Bottom of the lowest band, from local energies, in a rectangular lattice with plane group pm

A particle in the infinite continuum has H = −∇² + V, where

V = C₁ + C₂ − 1.5 C₃
C₁ = sin y
C₂ = cos x
C₃ = cos x cos y

The coordinates are the phases bᵢ·r of the cell's reciprocal basis, so ∇² = ∂x² + 0.5∂y², with energies in units of ħ²b₁²/2m. Reciprocal vectors G = (h, j) have integer entries, and |G|² = h² + 0.5j². Bound the least energy E₀, which is measured from V's mean.

Bounds are rounded outwards (lower ones down, upper ones up). Percentages come from the printed numbers.

Term by term V ≥ −(1×1 + 1×1 + 1.5×1) = −3.5, and subdividing the cell proves V ≥ v = −2.81. To improve on E₀ ≥ −2.81, write H = (∇ + ∇S)†·(∇ + ∇S) + ε, with S real and periodic. Here ε = V + ∇²S − |∇S|² is the local energy of exp(−S). The first term is nonnegative and annihilates exp(−S), so min ε ≤ E₀ ≤ max ε (Barta).

Build S from C₁, C₂ and C₃. Each symmetrized wave C below has −∇²C = tC, so its coefficient in ∇Cᵢ·∇Cⱼ is that in CᵢCⱼ times (tᵢ + tⱼ − t)/2.

wave | t | size at most
C₁ | 0.5 | 1
C₂ | 1 | 1
C₃ | 1.5 | 1
C₄ = cos y | 0.5 | 1
C₅ = cos x sin y | 1.5 | 1
C₆ = cos 2y | 2 | 1
C₇ = cos x sin 2y | 3 | 1
C₈ = cos 2x | 4 | 1
C₉ = cos 2x cos y | 4.5 | 1
C₁₀ = cos 2x cos 2y | 6 | 1

C₁² = 1/2 − (1/2) C₆, so |∇C₁|² = 1/4 + (1/4) C₆
C₁C₂ = C₅, so ∇C₁·∇C₂ = 0
C₁C₃ = (1/2) C₇, so ∇C₁·∇C₃ = −(1/4) C₇
C₂² = 1/2 + (1/2) C₈, so |∇C₂|² = 1/2 − (1/2) C₈
C₂C₃ = (1/2) C₄ + (1/2) C₉, so ∇C₂·∇C₃ = (1/2) C₄ − (1/2) C₉
C₃² = 1/4 + (1/4) C₆ + (1/4) C₈ + (1/4) C₁₀, so |∇C₃|² = 3/8 + (1/8) C₆ − (1/8) C₈ − (3/8) C₁₀

For S = s₁C₁ + s₂C₂ + s₃C₃, ε has mean −0.25 s₁² − 0.5 s₂² − 0.375 s₃², and its terms include C₁ times 1 − 0.5 s₁, C₂ times 1 − s₂ and C₃ times −1.5 − 1.5 s₃.

The coefficients 2, 1 and −1 would make ∇²S cancel V. Tuned for a term-by-term estimate, S = 0.14 C₁ − 0.72 C₃ gives
ε = −0.1993 + 0.93 C₁ + C₂ − 0.42 C₃ − 0.0697 C₆ − 0.0504 C₇ + 0.0648 C₈ + 0.1944 C₁₀.
The waves add up to at most 2.730 in size, so E₀ ≥ −2.93, which is no better than v.

Tuned for the true minimum, S = 0.64 C₁ + 0.31 C₂ − 0.65 C₃ gives
ε = −0.3088875 + 0.68 C₁ + 0.69 C₂ − 0.525 C₃ + 0.2015 C₄ − 0.1552125 C₆ − 0.208 C₇ + 0.1008625 C₈ − 0.2015 C₉ + 0.1584375 C₁₀.
At (π, 3π/2), ε ≈ −1.58, and subdivision proves −1.60 ≤ ε ≤ 1.6 everywhere.

Since min ε is concave in S, it can be maximized numerically, and then proved by subdivision. The listed waves join S in order of their terms' sizes in the last ε above. The shortfall is measured from the upper end of −1.2617 ≤ E₀ ≤ −1.2616, which Ritz's method and a Schur complement give in 481 fully symmetric functions (the ground state is positive, so it has that symmetry).

waves in S | rounded coefficients of C₁, C₂, C₃ | E₀ ≥ | relative shortfall | time
C₁, C₂ and C₃ | 0.63, 0.31, −0.65 | −1.60 | 27% | 52 ms
+ C₄, C₇ | 0.79, 0.62, −0.36 | −1.41 | 12% | 0.1 s
+ C₆, C₉, C₁₀ | 0.79, 0.68, −0.51 | −1.360 | 7.8% | 0.1 s
+ C₅, C₈ | 0.77, 0.67, −0.55 | −1.317 | 4.4% | 0.1 s
+ 10 more from the previous row's ε | 0.82, 0.67, −0.69 | −1.288 | 2.1% | 0.3 s
+ 20 more from the previous row's ε | 0.84, 0.66, −0.79 | −1.276 | 1.1% | 1.6 s

The dual of the first row minimizes the energy over densities subject only to the uncertainty relation ⟨−∇²⟩ ≥ (1/16) ⟨C₁⟩²/⟨1/4 + (1/4) C₆⟩ and those for other mixtures of C₁, C₂ and C₃. These means are uncertified:

mean of | relaxed density | ground state
C₁ | −0.53 | −0.54
C₂ | −0.75 | −0.72
C₃ | 0.51 | 0.43
−∇² | 0.45 | 0.64

Second-order perturbation theory gives −1²×(1/2)/0.5 − 1²×(1/2)/1 − 1.5²×(1/4)/1.5 ≈ −1.875, which is provably too low, by about 49% of |E₀|.